Conditions for an energy difference from 2-RDM bounds: 8 electrons in 7 orbitals of alanine with its C4–O5 bond stretched to 1.70 Å

Alanine (C₃H₇NO₂, SMILES CC(N)C(=O)O, with its heavy atoms numbered from the left), with its C4–O5 bond stretched from 1.20 to 1.70 Å. Bond lengths in Å: C4–O6 1.34. We keep 8 electrons in 7 localized RHF/6-31G orbitals, and freeze the other 40. Filled in the mean field: 1 = σ(C4–O6), 2 = σ(C4–O5), 3 = p(O5), 4 = p′(O5). Empty: 5 = p(C4), 6 = σ*(C4–O5), 7 = σ*(C4–O6).

H = Σ h_pq E_pq + ½ Σ (pq|rs)(E_pq E_rs − δ_qr E_ps), where E_pq = a_p†a_q + b_p†b_q, and a and b annihilate up and down electrons. Our bounds are for this finite model, defined by these rounded integrals, with h_pq = h_qp, (pq|rs) = (qp|rs) = (rs|pq) and all others zero. Repulsion integrals under 10 were replaced by their mean field. All energies are in millihartree.
h11 = −3696, h22 = −3952, h33 = −3855, h44 = −3798, h55 = −2982, h66 = −3668, h77 = −2593, h12 = −79, h13 = −9, h14 = −1, h16 = −115, h17 = −189, h23 = −23, h24 = −1, h26 = 350, h27 = −56, h37 = 86, h45 = 231, h56 = 1, h57 = 1, h67 = −70
(11|11) = 840, (11|22) = 382, (11|33) = 238, (11|44) = 248, (11|55) = 493, (11|66) = 344, (11|77) = 711, (22|22) = 634, (22|33) = 484, (22|44) = 484, (22|55) = 476, (22|66) = 589, (22|77) = 433, (33|33) = 744, (33|44) = 644, (33|55) = 312, (33|66) = 595, (33|77) = 263, (44|44) = 684, (44|55) = 334, (44|66) = 580, (44|77) = 273, (55|55) = 550, (55|66) = 426, (55|77) = 522, (66|66) = 654, (66|77) = 385, (77|77) = 677
(12|12) = 12, (15|15) = 20, (16|16) = 13, (17|17) = 177, (23|23) = 22, (24|24) = 27, (25|25) = 42, (26|26) = 176, (27|27) = 28, (34|34) = 34, (36|36) = 28, (45|45) = 58, (46|46) = 27, (56|56) = 26, (57|57) = 35, (67|67) = 21
(11|12) = 16, (11|13) = −13, (11|16) = −32, (11|17) = −91, (11|23) = 11, (11|26) = 102, (11|27) = 41, (11|37) = 30, (11|45) = 61, (11|67) = 32, (22|16) = 24, (22|17) = 83, (22|26) = 32, (22|27) = −13, (22|67) = −10, (33|12) = −11, (33|16) = 30, (33|17) = 30, (33|26) = −165, (33|37) = −53, (33|45) = −114, (44|12) = −10, (44|16) = 28, (44|17) = 34, (44|26) = −146, (44|37) = −41, (44|45) = −120, (55|12) = 13, (55|17) = 68, (55|26) = 104, (55|37) = 13, (55|45) = 56, (66|16) = 28, (66|17) = 63, (66|26) = −80, (66|37) = −26, (66|45) = −59, (77|12) = 13, (77|16) = −22, (77|17) = −21, (77|26) = 118, (77|27) = 21, (77|37) = 27, (77|45) = 63, (77|67) = 13
(12|17) = 14, (12|26) = 17, (12|27) = 14, (12|67) = 12, (13|17) = 11, (15|25) = 14, (15|57) = 18, (16|17) = 19, (16|26) = −11, (17|26) = 36, (17|45) = 12, (17|67) = −19, (23|36) = −20, (24|25) = 16, (24|46) = −16, (24|56) = 19, (25|46) = 11, (25|56) = 28, (25|57) = 16, (26|37) = 29, (26|45) = 81, (27|67) = 22, (34|35) = −10, (37|45) = 18, (56|57) = 10

Let Δ be the energy of the lowest doublet with 7 electrons less that of the lowest singlet with 8, which is an ionization energy within these orbitals. The difference of two lower bounds only estimates Δ. A rigorous window takes each lower bound against the other state's upper bound, so its width is the sum of the two gaps. Which conditions narrow it? The variational 2-RDM (two-electron reduced density matrix) lower bound, or bootstrap, is a semidefinite program. Its unknowns are the one- and two-body moments (expectation values), and it minimizes ⟨H⟩ under conditions that the true state meets. The moments that it finds, the minimizer, need not be those of any state. They can be taken real, and averaged over spin rotations. For an open shell, averaging over rotations makes the program smaller but the bound weaker. We start with the sum rules ⟨N⟩ = 8, ⟨E_pq N⟩ = 8⟨E_pq⟩ and ⟨S²⟩ = 0 for the singlet, or ⟨N⟩ = 7, ⟨E_pq N⟩ = 7⟨E_pq⟩ and ⟨S²⟩ = ¾ for the doublet, and with ⟨O†O⟩ ≥ 0 for every O that removes two electrons (the P condition), adds two (Q) or moves one (G). At each step we try further conditions, going on to larger ones, up to a limit, if none gains much. We shortlist them by their results, and from that list keep for both states the cheapest that narrows the window at least nine tenths as much as the best. Where a cost differs between the states we give the larger.

For orbital 1, say, α1 = a1†a1, β1 = b1†b1, α1′ = 1 − α1, n1 = E11, m1 = 2 − n1, q1 = n1 − 1, S1 is its spin, and z1 and s1 project on zero and single occupation. Numbers are computed in floating point unless they are called proved. Proved bounds are rounded outwards. Unproved energies and gains can be off by 1 in their last digit, as we round them so that they add up. Working uses the printed numbers, an expectation value given without working uses the unrounded moments, and a 0 may be a small number rounded.

The upper bounds come from trial states. Their main configurations are given as the number of electrons in each orbital, with their weights rounded down.
With 8 electrons, the lowest singlet eigenvector is at −18056.708, with 2222000 83.5%, 2221100 7.2%, 2121110 4.7%, 2022020 1.2%, 2220200 0.95%, 2122010 0.78%.
With 7 electrons, the lowest doublet eigenvector is at −17675.484, with 2212000 87.6%, 2112010 7.0%, 2012020 1.4%, 2211100 1.2%, 0212002 0.48%, 1212010 0.45%.
They put Δ at 381.224.

Step 1. P, Q and G leave gaps of 11.592 and 12.573. So the difference of the two lower bounds has an error of −0.981, and the window on Δ has width 24.165.

We look at the singlet. We show a few of the moments, rounded, in units of 10⁻⁴. We mostly pick ones that differ a lot from the trial state's, or that a test below depends on.
moment | meaning | trial state | minimizer
n5 | electrons in p(C4) | 1471 | 1709
m1n5 | holes in σ(C4–O6) times electrons in p(C4) | 31 | 277
m1n6 | holes in σ(C4–O6) times electrons in σ*(C4–O5) | 37 | 258
m1n7 | holes in σ(C4–O6) times electrons in σ*(C4–O6) | 227 | 310
S3·S5 | spin correlation of p(O5) and p(C4) | 0 | −50
E62 | an electron from σ(C4–O5) to σ*(C4–O5) | −1792 | −1822
E62² | a pair from σ(C4–O5) to σ*(C4–O5) | −2208 | −2497
Against the trial state, the minimizer changes the terms of H that move no electrons by +17.33. Among the others, it saves most on moving an electron from σ(C4–O5) to σ*(C4–O5) (−5.34), then a pair from σ(C4–O5) to σ*(C4–O5) (−5.08), then two electrons from σ(C4–O5) and p′(O5) to p(C4) and σ*(C4–O5) (−4.00).
With K = n5 + n6 + n7 electrons excited, ⟨K(K − 1)⟩/⟨K⟩ would be 1 for double excitations alone. It is 0.75 in the trial state and 1.16 in the minimizer, whose excitations come in larger bunches.

To find the numbered tests, we scan thousands of simple inequalities at the minimizer, and pick a few that it breaks, favouring short ones with a large estimated gain.

(1) X = β5 + α7 − α1′ takes integer values, so X(X − 1) ≥ 0.
⟨½X(X − 1)⟩ = ⟨α1′ − α1′β5 − α1′α7 + β5α7⟩ = 85 − 70 − 80 + 29 = −36, which is impossible. The trial state gives 7.1.

We look at the doublet. The unit is now 10⁻³.
moment | meaning | trial state | minimizer
m4 | holes in p′(O5) | 23 | 115
q3 | excess electrons in p(O5) | 0 | 78
q3m4 | excess electrons in p(O5) times holes in p′(O5) | 0 | 95
S3·S6 | spin correlation of p(O5) and σ*(C4–O5) | 13 | 28
E62E54 | electrons from σ(C4–O5) to σ*(C4–O5) and from p′(O5) to p(C4) | −141 | −193
Against the trial state, the minimizer changes the terms of H that move no electrons by +12.11. Among the others, it saves most on moving two electrons from σ(C4–O5) and p′(O5) to p(C4) and σ*(C4–O5) (−8.33), then an electron from σ(C4–O5) to σ*(C4–O5) (−3.37), then a pair from σ(C4–O5) to σ*(C4–O5) (−2.94).

(2) X = m4 − q3, or 3 less the electrons in p(O5) and p′(O5), takes integer values, so X² ≥ X.
⟨X⟩ = ⟨m4 − q3⟩ = 115 − 78 = 37
⟨X²⟩ = ⟨1 + m4 − s3 + 2 z4 − 2 q3m4⟩ = 1000 + 115 − 920 + 2(7) − 2(95) = 19
⟨½X(X − 1)⟩ = ½(19) − ½(37) = −9, which is impossible. The trial state gives 2.6. Mixing in 9/11.6 ≈ 78% of the trial state would repair it, so alone it can close at most that much of the gap.

(3) W = 3 S2·S6 − 5 S3·S6 vanishes unless σ*(C4–O5) has an unpaired electron. If only orbital 2 has one too, W ≥ −9/4, and if only 3 has, W ≥ −5/4. If both have, W is −½ in the quartet and −3 or 4 in the doublets. So W ≥ −3 s6.
⟨3 s6 + 3 S2·S6 − 5 S3·S6⟩ = 3(83) + 3(−57) − 5(28) = −62, which is impossible. The trial state gives 23.3. So alone it can close at most 62/85.3 ≈ 73% of the gap.

Erdahl's T1 condition is ⟨O†O + OO†⟩ ≥ 0 for any sum O of products of three annihilators. The three-body terms cancel. T2 is like T1, but for products of a creator followed by two annihilators. T2′ extends T2 by letting each of its two squares add its own single annihilators, on any of the same orbitals, to O. Braces limit O to some orbitals. Three sets in braces give the orbitals for each of O's three factors. Doublet or quartet limits O to that spin. We can ask that a few orbitals have a positive reduced density matrix, with only the electron numbers and spins that the other orbitals can complete. Its higher moments are new unknowns, shared with any other condition on those orbitals.
A condition's cost is its number of Lagrange multipliers: one for an equation or inequality, and r(r + 1)/2 for each spin block with r rows, which makes 3724 for P, Q and G. Its gain is the rise in the bound when we add it and solve again.
To search for good orbitals for a type of condition, we estimate the gains of many choices for one state, solve with up to three of the most promising, and list the best for that state. Other candidates may just take the orbitals of a numbered test. In all we solve with 15 conditions, and list 9.
condition | cost | singlet's gain | doublet's gain | error | width
(3) alone | 1 | 0.000 | 0.533 | −0.448 | 23.632
(2) alone | 1 | 0.000 | 0.510 | −0.471 | 23.655
(2) for every choice of orbitals | 21 | 0.000 | 0.510 | −0.471 | 23.655
T1 on {1,5,7} | 37 | 0.758 | 0.000 | −1.739 | 23.407
T1 on {2,3,6} | 37 | 0.000 | 0.939 | −0.042 | 23.226
quartet T2 on {2,3,6} | 45 | 0.000 | 0.657 | −0.324 | 23.508
(1) for every choice of orbitals | 105 | 0.619 | 0.181 | −1.419 | 23.365
density matrix of {2,3,6} | 105 | 0.000 | 2.938 | +1.957 | 21.227
T2′ on {2,6}†{3}{2,6} | 115 | 0.000 | 1.838 | +0.857 | 22.327
We keep the density matrix of {2,3,6}, and the gaps become 11.592 and 9.635. The window is narrower, but the two errors cancel less well than before.

Step 2. The singlet has the larger gap. The unit is now 10⁻⁴.
moment | meaning | trial state | minimizer
n5 | electrons in p(C4) | 1471 | 1708
m1n5 | holes in σ(C4–O6) times electrons in p(C4) | 31 | 277
m1n7 | holes in σ(C4–O6) times electrons in σ*(C4–O6) | 227 | 310
S2·S7 | spin correlation of σ(C4–O5) and σ*(C4–O6) | 1 | 21
E62 | an electron from σ(C4–O5) to σ*(C4–O5) | −1792 | −1822
⟨K(K − 1)⟩/⟨K⟩ is 1.16, against 0.75 in the trial state.

The negative eigenvalues of the whole T1 matrix, over spin orbitals, add up to −2181 in those units, with most weight on products of the orbitals 157 (15%), 246 (8%), 167 (7%) and 127 (5%). Those of T2 add up to −11806, led by 4†17 (3%), 5†26 (3%), 2†16 (2%) and 1†15 (2%).

(4) X = α5 + α7 + β7 − α1′ − β1′ takes integer values, so X(X − 1) ≥ 0.
⟨½X(X − 1)⟩ = ⟨α1′ + β1′ + α1′β1′ − α1′α5 − β1′α5 − α1′α7 − β1′α7 − α1′β7 − β1′β7 + α5α7 + α5β7 + α7β7⟩ = 85 + 85 + 76 − 68 − 70 − 80 − 75 − 75 − 80 + 40 + 29 + 80 = −53, which is impossible. The trial state gives 15.5. So alone it can close at most 53/68.5 ≈ 77% of the gap.

(5) The spin of σ(C4–O5) can couple to σ*(C4–O6) only while that holds one electron, and S2·S7 is −¾ in a singlet and ¼ in a triplet. So S2·S7 ≤ ¼ s7.
⟨¼ s7 − S2·S7⟩ = ¼(21) − 21 = −15.75, which is impossible. The trial state gives 7.7.

We solve with 47 conditions, and list 11. From a long list like this one we also drop some at random, but never the best of all for that state.
condition | cost | singlet's gain | doublet's gain | error | width
(4) alone | 1 | 0.580 | 0.000 | +1.377 | 20.647
density matrix of {2,7} | 15 | 0.074 | 0.000 | +1.883 | 21.153
T1 on {1,5,7} | 37 | 0.771 | 0.000 | +1.186 | 20.456
(5) for every choice of orbitals | 42 | 0.119 | 0.001 | +1.839 | 21.107
(4) for every choice of orbitals | 105 | 0.580 | 0.155 | +1.532 | 20.492
T2′ on {1,2}†{7}{1,2,7} | 146 | 0.460 | 0.378 | +1.875 | 20.389
quartet T1 on {1,2,3,5,6,7} | 210 | 1.216 | 1.076 | +1.817 | 18.935
quartet T1 | 630 | 2.071 | 1.684 | +1.570 | 17.472
T1 on {1,2,4,5,7} | 875 | 2.214 | 0.667 | +0.410 | 18.346
T1 on {1,2,5,6}{2,4,5,7}{1,4,5,6,7} | 2421 | 4.917 | 2.844 | −0.116 | 13.466
T1 on {1,2,4,5,6,7} | 2695 | 5.030 | 2.880 | −0.193 | 13.317
We keep T1 on {1,2,5,6}{2,4,5,7}{1,4,5,6,7}, and the gaps become 6.675 and 6.791.

Step 3. The doublet has the larger gap.
moment | meaning | trial state | minimizer
q3 | excess electrons in p(O5) | 1 | 543
s3 | p(O5) singly occupied | 9980 | 9421
m1n6 | holes in σ(C4–O6) times electrons in σ*(C4–O5) | 93 | 211
S3·S7 | spin correlation of p(O5) and σ*(C4–O6) | −1 | −59
E62E54 | electrons from σ(C4–O5) to σ*(C4–O5) and from p′(O5) to p(C4) | −1415 | −1782

(6) This tests the amplitude for moving an electron from p(O5) to σ*(C4–O5) with the T1 operators u = a1a3a7 and v = a1a6a7, writing (u,v) for ⟨u†v + vu†⟩.
(u,u) = ⟨α1α3α7 + α1′α3′α7′⟩ = ⟨α1′ − α1′α3 − α1′α7 + α3α7⟩ = 134 − 68 − 87 + 28 = 7
(v,v) = ⟨α1α6α7 + α1′α6′α7′⟩ = ⟨α1′ − α1′α6 − α1′α7 + α6α7⟩ = 134 − 65 − 87 + 18 = 0
(u,v) = ⟨−a6†a3α1′ + a6†a3α7⟩ = −18 + (−2) = −20
For O = u + v, (O,O) = 7 + 0 + 2(−20) = −33, which is impossible. The trial state gives 5.7.

(7) The spin of σ*(C4–O6) can't pair fully with σ(C4–O6) and p(O5) at once. They have spin j ≤ 1, and its product with a spin ½ is at least −(j + 1)/2. So S7·(S1 + S3) ≥ −s7.
⟨s7 + S1·S7 + S3·S7⟩ = 52 + (−34) + (−59) = −41, which is impossible. The trial state gives 24.7. So alone it can close at most 41/65.7 ≈ 62% of the gap.

We solve with 18 conditions, and list 11.
condition | cost | singlet's gain | doublet's gain | error | width
(7) alone | 1 | 0.003 | 0.072 | −0.047 | 13.391
density matrix of {1,3,7} | 105 | 0.766 | 0.302 | −0.580 | 12.398
T1 on {1,3,6,7} | 220 | 0.093 | 0.383 | +0.174 | 12.990
quartet T1 | 630 | 0.860 | 1.282 | +0.306 | 11.324
T2′ on {1,2,3,7}†{1,7}{1,2,7} | 898 | 0.211 | 0.220 | −0.107 | 13.035
density matrix of {1,3,6,7} | 943 | 1.374 | 1.104 | −0.386 | 10.988
quartet T2 on {1,2,3,6,7} | 1275 | 0.897 | 1.165 | +0.152 | 11.404
T1 on {1,7}{1,2,3,5,6}{2,3,4,5,6,7} | 2740 | 1.454 | 2.006 | +0.436 | 10.006
T2 on {1,2,7}†{1,2,6,7}{1,3,6,7} | 2880 | 0.517 | 1.040 | +0.407 | 11.909
T2′ on {1,2,3,7} | 2928 | 0.793 | 0.832 | −0.077 | 11.841
all of T1 | 6958 | 2.108 | 2.769 | +0.545 | 8.589
We keep all of T1, and the gaps become 4.567 and 4.022. The window is narrower, but the two errors cancel less well than before.

In one more step we find no promising test that differs much from the earlier ones. We solve with 6 conditions, but the one that we would keep narrows the window by only 13%. We stop without it.

For comparison, P, Q and G would leave 4.567 and 4.602 with all of T1 at a cost of 6958, or 1.320 and 0.774 with all of T2′ at a cost of 74781.

For the member of the multiplet with Sz = S, which S₊ annihilates, instead of the average over rotations, P, Q and G alone would cost 10675 and leave an energy gap of 7.181 for the doublet.

For the conditions that we kept, the Lagrange multipliers write H as a constant plus terms with nonnegative expectation values (a sum-of-squares certificate, too long to print). Rounding them and the trial states, checking in exact arithmetic and rounding the result outwards proves −18061.276 ≤ E(singlet) ≤ −18056.708 and −17679.507 ≤ E(doublet) ≤ −17675.484.
So 377.201 ≤ Δ ≤ 385.792.